Where Temple's bound loses for ¹A₁, ³A₁ and ³E in two electrons on charges 1, 1/2, 1/2 and 1/2 (regular tetrahedron, R = 3 bohr)

Two electrons move in the continuum around fixed point charges: X(1), X(2), X(3) and X(4) form a regular tetrahedron of edge R, where R = 3. In atomic units Ĥ = h₁ + h₂ + 1/r₁₂, with h = −∇²/2 − 1/r_X(1) − (1/2)/r_X(2) − (1/2)/r_X(3) − (1/2)/r_X(4). Energies omit the Coulomb energy among the centres, 3·(1/4)/3 + 3·(1/2)/3 = 0.75. The point group is C3v, with X(1) at (0, 0, 1.47), X(2) at (1.73, 0, −0.98), X(3) at (−0.87, 1.50, −0.98) and X(4) at (−0.87, −1.50, −0.98). In each of the sectors ¹A₁ (totally symmetric), ³A₁ and ³E (transforming like x), the levels are E₀ ≤ E₁ ≤ …, with each multiplet counted once. How is a trial function's residual spread over kinetic energy, and what does weighting it gain?

Bounds are rounded outwards (lower ones and ρ down, upper ones up), and gaps and percentages come from the printed numbers. Gaps, w and w·m are rounded up, and shares of ‖r‖² down.

Certified lower bounds on the levels of h include −1.0385 (1a₁), −0.7130 (2a₁), −0.5938 (1e), −0.4206 (3a₁), −0.3564 (4a₁), −0.3522 (2e) and −0.3253 (3e). Their sums bound the levels of Ĥ, as the repulsion is positive. Bazley's projection, 1/r₁₂ ≥ (Q r₁₂ Q)⁻¹ with Q spanned by the pairs of 36 orbitals, restores part of it:

sector | some low configurations without repulsion | Bazley's E₀ ≥ | Bazley's E₁ ≥
¹A₁ | (1a₁)² −2.0770, 1a₁ 2a₁ −1.7515, 1a₁ 3a₁ −1.4591 | −1.6219 | −1.3292
³A₁ | 1a₁ 2a₁ −1.7515, 1a₁ 3a₁ −1.4591, 1a₁ 4a₁ −1.3949 | −1.4525 | −1.2386
³E | 1a₁ 1e −1.6323, 1a₁ 2e −1.3907, 1a₁ 3e −1.3638 | −1.3489 | −1.1965

For a normalized ψ of K symmetrized correlated Gaussians, λ = ⟨Ĥ⟩ is an upper bound and r = (Ĥ − λ)ψ is the residual. If λ < ρ ≤ E₁, then (Ĥ − E₀)(Ĥ − ρ) ≥ 0, which gives Temple's E₀ ≥ λ − ‖r‖²/(ρ − λ). Even with half its kinetic energy, h is certified to stay above −1.6. So with T the electrons' kinetic energy and any s > 0, Ĥ + c ≥ (T + s)/2 for c = 3.2 + s/2. Dividing the product by Ĥ + c discounts the residual's short wavelengths, and gives the weighted bound E₀ ≥ λ − μ(ρ + c)/(ρ − λ) for a certified μ ≥ 2⟨r|(T + s)⁻¹|r⟩. Both norms are rounded up far enough to cover the rounding of λ.

Both norms come from m(t) = ⟨r|exp(−tT)|r⟩, in which kinetic energies above about 1/t are damped: ‖r‖² = m(0), and μ must be at least 2∫exp(−st)m(t)dt over t > 0. That integrand is convex, so trapezoids overestimate it, and any μ ≥ Σ w·m will do. The weight w is exp(−st) times the lengths of the intervals beside t, with 2/s for the unbounded one. Each sector's first table has m for several bases, and that sum for the largest, all rounded up. Its second compares some smaller bases' gaps with their error, estimated by the height δ of their λ above the best one.

¹A₁ has ρ = −1.33, s = 1 and c = 3.7:

t | m, K = 8 | m, K = 32 | m, K = 128 | w | w·m
0 | 0.163 | 0.0406 | 0.00709 | 2.00×10⁻⁵ | 1.42×10⁻⁷
2×10⁻⁵ | not computed | not computed | 0.000941 | 0.000100 | 9.41×10⁻⁸
0.0001 | not computed | not computed | 0.000358 | 0.000480 | 1.72×10⁻⁷
0.0005 | not computed | 0.00724 | 0.000119 | 0.00190 | 2.27×10⁻⁷
0.002 | 0.0696 | 0.00321 | 4.17×10⁻⁵ | 0.00949 | 3.96×10⁻⁷
0.01 | 0.0280 | 0.00107 | 1.29×10⁻⁵ | 0.0476 | 6.15×10⁻⁷
0.05 | 0.00999 | 0.000304 | 3.57×10⁻⁶ | 0.181 | 6.47×10⁻⁷
0.2 | 0.00309 | 7.86×10⁻⁵ | 9.24×10⁻⁷ | 0.778 | 7.19×10⁻⁷
1 | 0.000424 | 8.39×10⁻⁶ | 9.63×10⁻⁸ | 1.04 | 1.01×10⁻⁷

The sum is at most 3.12×10⁻⁶. With μ = 3.12×10⁻⁶ and λ = −1.6094494 the gap is 3.12×10⁻⁶·2.37/0.2794494 ≤ 0.0000265, against Temple's 0.00709/0.2794494 ≤ 0.0254. So E₀ ∈ [−1.6094759, −1.6094494].

K | λ | δ | ‖r‖² | μ | Temple gap/δ | weighted gap/δ
1 | −1.511 | 0.0984 | 0.367 | 0.142 | 21 | 19
2 | −1.573 | 0.0364 | 0.373 | 0.0636 | 42 | 17
4 | −1.593 | 0.0164 | 0.299 | 0.0310 | 69 | 17
8 | −1.6057 | 0.00375 | 0.163 | 0.00699 | 158 | 16

³A₁ has ρ = −1.239, s = 1 and c = 3.7:

t | m, K = 8 | m, K = 32 | m, K = 128 | w | w·m
0 | 0.187 | 0.0473 | 0.00490 | 0.000100 | 4.90×10⁻⁷
0.0001 | not computed | not computed | 0.000213 | 0.000500 | 1.07×10⁻⁷
0.0005 | not computed | 0.00893 | 8.27×10⁻⁵ | 0.00190 | 1.58×10⁻⁷
0.002 | 0.0837 | 0.00380 | 3.23×10⁻⁵ | 0.00949 | 3.07×10⁻⁷
0.01 | 0.0327 | 0.00121 | 1.32×10⁻⁵ | 0.0476 | 6.29×10⁻⁷
0.05 | 0.0101 | 0.000300 | 4.80×10⁻⁶ | 0.181 | 8.69×10⁻⁷
0.2 | 0.00313 | 7.82×10⁻⁵ | 1.39×10⁻⁶ | 0.778 | 1.09×10⁻⁶
1 | 0.000415 | 8.82×10⁻⁶ | 1.50×10⁻⁷ | 1.04 | 1.56×10⁻⁷

The sum is at most 3.81×10⁻⁶. With μ = 3.81×10⁻⁶ and λ = −1.4487924 the gap is 3.81×10⁻⁶·2.461/0.2097924 ≤ 0.0000447, against Temple's 0.00490/0.2097924 ≤ 0.0234. So E₀ ∈ [−1.4488371, −1.4487924].

K | λ | δ | ‖r‖² | μ | Temple gap/δ | weighted gap/δ
1 | −1.353 | 0.0958 | 0.391 | 0.132 | 36 | 30
2 | −1.413 | 0.0358 | 0.368 | 0.0514 | 59 | 20
4 | −1.435 | 0.0138 | 0.258 | 0.0201 | 95 | 18
8 | −1.4450 | 0.00379 | 0.187 | 0.00744 | 240 | 23
32 | −1.44868 | 0.000112 | 0.0473 | 0.000260 | 2014 | 27

³E has ρ = −1.197, s = 1 and c = 3.7:

t | m, K = 8 | m, K = 32 | m, K = 128 | w | w·m
0 | 0.117 | 0.0386 | 0.00740 | 0.000100 | 7.40×10⁻⁷
0.0001 | not computed | not computed | 0.000785 | 0.000500 | 3.93×10⁻⁷
0.0005 | not computed | 0.00954 | 0.000295 | 0.00190 | 5.61×10⁻⁷
0.002 | not computed | 0.00440 | 0.000117 | 0.00949 | 1.12×10⁻⁶
0.01 | 0.0235 | 0.00174 | 4.35×10⁻⁵ | 0.0476 | 2.08×10⁻⁶
0.05 | 0.0112 | 0.000540 | 1.54×10⁻⁵ | 0.181 | 2.79×10⁻⁶
0.2 | 0.00447 | 0.000147 | 4.47×10⁻⁶ | 0.778 | 3.48×10⁻⁶
1 | 0.000697 | 1.81×10⁻⁵ | 4.93×10⁻⁷ | 1.04 | 5.13×10⁻⁷

The sum is at most 1.17×10⁻⁵. With μ = 1.17×10⁻⁵ and λ = −1.343878 the gap is 1.17×10⁻⁵·2.503/0.146878 ≤ 0.000200, against Temple's 0.00740/0.146878 ≤ 0.0504. So E₀ ∈ [−1.344078, −1.343878].

K | λ | δ | ‖r‖² | μ | Temple gap/δ | weighted gap/δ
1 | −1.257 | 0.0869 | 0.195 | 0.0884 | 37 | 42
2 | −1.306 | 0.0379 | 0.254 | 0.0463 | 61 | 28
4 | −1.329 | 0.0149 | 0.191 | 0.0219 | 97 | 28
8 | −1.3391 | 0.00478 | 0.117 | 0.00853 | 172 | 31
16 | −1.3427 | 0.00118 | 0.0840 | 0.00225 | 489 | 33

At most 2.72 m(t) of ‖r‖² can lie at kinetic energies T < 1/t, so the rest lies higher. That share is shown for the largest basis, using a lower bound on its ‖r‖². The table also gives the factors by which the error and the two norms fall as K grows, and the enclosure's width relative to the ionization energy (the ion's ground energy, from a separate trial function, less this level's upper bound: −1.038 + 1.609 = 0.571 for ¹A₁, −1.038 + 1.448 = 0.410 for ³A₁, −1.038 + 1.343 = 0.305 for ³E).

sector | share of ‖r‖² | K | δ falls by | μ by | ‖r‖² by | width | seconds for the largest basis
¹A₁ | 1 − 2.72·0.000358/0.00708 ≥ 86% at T > 10000 | 2 → 8 | 9.7 | 9.1 | 2.3 | 0.0046% | 55
³A₁ | 1 − 2.72·0.000213/0.00488 ≥ 88% at T > 10000 | 4 → 32 | 123 | 77 | 5.5 | 0.011% | 50
³E | 1 − 2.72·0.000785/0.00739 ≥ 71% at T > 10000 | 4 → 16 | 13 | 9.7 | 2.3 | 0.066% | 53